Thermal correlation of the spin-½ Kitaev model on the hyperhoneycomb lattice at T = 6

The infinite hyperhoneycomb lattice has sites A, B, C and D in each cell (x,y,z). With a bare letter meaning cell 0, the bonds of type 1 are the translates of A–B and C–D; those of type 2 are the translates of A–B(0,−1,0) and C–D(−1,0,0); those of type 3 are the translates of A–D(0,0,−1) and B–C. Each site has Pauli matrices X, Y, Z, and H is the sum of XᵢXⱼ over bonds of type 1, YᵢYⱼ over bonds of type 2 and ZᵢZⱼ over bonds of type 3. Bound ⟨X₁X₂⟩, where spin 1 is on A and spin 2 is on B, in any equilibrium state at temperature T = 6 that has all of H's symmetries.

Bounds are rounded outwards (lower ones down, upper ones up), and the gaps between them come from the printed numbers.

In equilibrium no local operator a can lower the free energy, which gives the energy–entropy balance ⟨a†[H,a]⟩/T ≥ ⟨a†a⟩ ln(⟨a†a⟩/⟨aa†⟩). The right side is convex, and so at least its tangent (1 + t)⟨a†a⟩ − c⟨aa†⟩ whenever c ≥ eᵗ.

Number the nearby sites 3 = B(0,−1,0), 4 = D(0,0,−1), 5 = A(0,1,0), 6 = C. Then [H, X₁] = −2iZ₁Y₃ + 2iY₁Z₄ and [H, Z₁] = −2iY₁X₂ + 2iX₁Y₃, and so on. Symmetry, with complex conjugation, reduces the averages needed below to m₁ = ⟨X₁X₂⟩, m₂ = ⟨Y₁Y₂⟩, m₃ = ⟨Z₁Z₂⟩, m₄ = ⟨Z₁Z₄⟩, m₅ = ⟨X₂X₃⟩ and m₆ = ⟨Z₂Z₄⟩. Each inequality is scaled to whole numbers.

For a lower bound:
a = −iY₂ + X₁Z₂ − iY₁ + Z₁X₂ has ⟨a†a⟩ = 4 − 4m₁ + 4m₂ + 4m₃, ⟨aa†⟩ = 4 + 4m₁ + 4m₂ − 4m₃ and ⟨a†[H,a]⟩ = 8 − 16m₁ + 8m₂ + 8m₃ − 8m₄ − 8m₅ − 8m₆, and with t = 1/2, c = 5/3 gives 3 + 15m₁ + 3m₂ − 17m₃ − 2m₄ − 2m₅ − 2m₆ ≥ 0.
a = −iY₂ + X₁Z₂ + iY₁ − Z₁X₂ has ⟨a†a⟩ = 4 − 4m₁ − 4m₂ − 4m₃, ⟨aa†⟩ = 4 + 4m₁ − 4m₂ + 4m₃ and ⟨a†[H,a]⟩ = 8 − 16m₁ − 8m₂ − 8m₃ − 8m₄ + 8m₅ + 8m₆, and with t = 1/2, c = 5/3 gives 3 + 15m₁ − 3m₂ + 17m₃ − 2m₄ + 2m₅ + 2m₆ ≥ 0.
Added with weights 1, 1, these make 6 + 30m₁ − 4m₄ ≥ 0. As no m exceeds 1 in size, m₁ ≥ −1/3.

For an upper bound:
a = −iY₂ − X₁Z₂ has ⟨a†a⟩ = 2 + 2m₁, ⟨aa†⟩ = 2 − 2m₁ and ⟨a†[H,a]⟩ = −4 − 8m₁ − 4m₄, and with t = 0, c = 1 gives −1 − 8m₁ − m₄ ≥ 0.
As no m exceeds 1 in size, m₁ ≤ 0.

Imposing this for every a on k connected sites, at 12 equally spaced t up to ±0.6875, with stationarity and positive density matrices on k + 1 sites, is a semidefinite program. Gaps are relative to the size of a 14-site cluster's uncertified −0.16.
k | shapes of k sites | unknown averages | m₁ ≥ | m₁ ≤ | gap | time
1 | 1 | 5 | −1.000 | 0.003 | 627% | 0.07 s
2 | 2 | 10 | −0.220 | −0.115 | 66% | 0.1 s
3 | 2 | 114 | −0.199 | −0.123 | 48% | 0.8 s

At k = 3, the range is [−0.708, 0.708] without the balance inequalities, [−0.323, −0.120] with only the negative t, [−0.199, −0.106] with only the positive t, and [−0.200, −0.121] with four t up to ±0.5625. Leaving out stationarity changes neither end by as much as 0.001. At other temperatures, with the t spaced to suit, it is [−0.045, −0.038] at T = 24, [−0.093, −0.072] at T = 12, [−0.407, −0.176] at T = 3 and [−0.606, −0.206] at T = 3/2.